Effective mass along ∇x from the ground state's density, in a tetragonal lattice with space group P4₁2₁2

In the infinite continuum, H = −∇² + (∇²√ρ)/√ρ has ground state √ρ, where

ρ = 1 − 0.25 C₁ + 0.35 C₂
C₁ = sin x cos z + sin x sin z + sin y cos z − sin y sin z
C₂ = cos x cos 2z + cos y cos 2z

The coordinates are the phases of the reciprocal basis vectors, in which ∇² = ∂x² + ∂y² + 0.75∂z². For small k along ∇x the lowest band is φ|k|². Bound φ = m/m*, which is also a mean-field condensate's superfluid fraction at this density.

Bounds and percentage ranges are rounded outwards (lower limits down, upper ones up). Percentages come from the printed numbers.

For periodic u, the state √ρ exp(iκ(x + u)) has energy κ²J, where J = ⟨ρ|∇(x + u)|²⟩ is a mean over the cell. The best u is exact to order κ², so φ = min J. Subdividing the cell proves 0.13 ≤ ρ ≤ 1.87, so φ ≥ 0.13. By Cauchy–Schwarz, any conserved current also gives a lower bound. A uniform one gives φ ≥ 1/⟨1/ρ⟩ ≥ 0.83, and straight streamlines (Leggett) the mean of each line's harmonic mean, φ ≥ 0.92. At fixed x, ρ averages to 1, so no u(x) improves on φ ≤ 1.

Any u has a residual r = ∇·ρ∇(x + u), and correcting it would lower J by exactly ⟨r (−∇·ρ∇)⁻¹ r⟩. Replacing ρ there by its extremes puts the minimum between J − R/0.13 and J − R/1.87, where R = ⟨r (−∇²)⁻¹ r⟩. These 16 waves are needed, with −∇²f = tf:

wave | t | mean square
f₁ = cos x cos z + cos x sin z | 1.75 | 1/2
f₂ = sin x cos 2z | 4 | 1/4
f₃ = cos z − sin z | 0.75 | 1
f₄ = sin x cos y | 2 | 1/4
f₅ = cos(x + y) cos z − cos(x − y) sin z | 2.75 | 1/2
f₆ = cos(x + y) sin z − cos(x − y) cos z | 2.75 | 1/2
f₇ = sin 2x | 4 | 1/2
f₈ = cos 2x cos z − cos 2x sin z | 4.75 | 1/2
f₉ = cos x sin y cos 2z | 5 | 1/8
f₁₀ = cos 3z + sin 3z | 6.75 | 1
f₁₁ = sin 2x sin 2z | 7 | 1/4
f₁₂ = cos(x + y) cos 3z + cos(x − y) sin 3z | 8.75 | 1/2
f₁₃ = cos(x + y) sin 3z + cos(x − y) cos 3z | 8.75 | 1/2
f₁₄ = cos 2x cos 3z + cos 2x sin 3z | 10.75 | 1/2
f₁₅ = sin x cos y cos 4z | 14 | 1/8
f₁₆ = sin 2x cos 4z | 16 | 1/4

∇x·∇C₁ = f₁ and ∇x·∇C₂ = −f₂. So u = 0 has r = −0.25 f₁ − 0.35 f₂ and R = 0.25²×(1/2)/1.75 + 0.35²×(1/4)/4 ≈ 0.02551, giving 0.803 ≤ φ ≤ 0.987, which gains nothing from below. Next vary u in f₁ and f₂.

−∇·(C₁∇f₁) = f₇ + (5/2) f₉ + (7/4) f₁₁
−∇·(C₂∇f₁) = −(3/16) f₃ + (1/16) f₅ − (1/16) f₆ + (5/16) f₈ + (9/16) f₁₀ + (13/16) f₁₂ + (13/16) f₁₃ + (17/16) f₁₄
−∇·(C₁∇f₂) = (3/8) f₃ − (5/8) f₅ − (5/8) f₆ − (7/8) f₈ + (9/8) f₁₀ − (11/8) f₁₂ + (11/8) f₁₃ − (13/8) f₁₄
−∇·(C₂∇f₂) = (1/2) f₄ + (1/2) f₇ + (7/2) f₁₅ + 2 f₁₆

With coefficients c₁ and c₂, J = 1 + 0.25 c₁ + 0.175 c₂ + 0.875 c₁² + c₂². Near its minimum, u = −0.14 f₁ − 0.09 f₂ has J ≈ 0.9745 and
r = −0.005 f₁ + 0.01 f₂ − 0.017625 f₃ + 0.01575 f₄ + 0.017125 f₅ + 0.011 f₆ − 0.01925 f₇ + 0.035 f₈ − 0.0875 f₉ + 0.00225 f₁₀ − 0.06125 f₁₁ + 0.07075 f₁₂ + 0.008875 f₁₃ + 0.088625 f₁₄ + 0.11025 f₁₅ + 0.063 f₁₆.
Then R ≈ 0.00186 (its largest parts being 22% from f₃, 20% from f₁₄ and 15% from f₁₂), so 0.960 ≤ φ ≤ 0.974. The best u has the symmetry of ∇x·∇ρ, and all such waves up to a cutoff give:

symmetrized waves in u | J ≤ | φ ≥ | φ ≤ | width/(1 − φ) | time
10 with t ≤ 4 | 0.9740 | 0.9633 | 0.9732 | 36% | 0.9 ms
23 with t ≤ 7 | 0.9734 | 0.9661 | 0.9729 | 24% | 0.9 ms
51 with t ≤ 11.75 | 0.9726 | 0.9702 | 0.9725 | 8.3% | 5 ms
114 with t ≤ 20 | 0.97231 | 0.97171 | 0.97227 | 2.0% | 2 ms
256 with t ≤ 35.75 | 0.972213 | 0.972111 | 0.972206 | 0.34% | 13 ms
426 with t ≤ 50 | 0.972198 | 0.972170 | 0.972197 | 0.097% | 18 ms

So 1.028598 ≤ m*/m ≤ 1.028627. Second order in ρ − 1 gives 1 − 0.02551, which is provably too high, by 8.2% to 8.4% of 1 − φ. Along ∇z, φ lies in [0.9182, 0.9184], so that direction is heavier.

Changing the modulation gives:

ρ | second order | certified φ
1 − 0.125 C₁ + 0.175 C₂ | 0.9936 | [0.9935, 0.9936]
1 + 0.35 C₂ | 0.9923 | [0.9920, 0.9921]
1 − 0.25 C₁ | 0.9821 | [0.9816, 0.9817]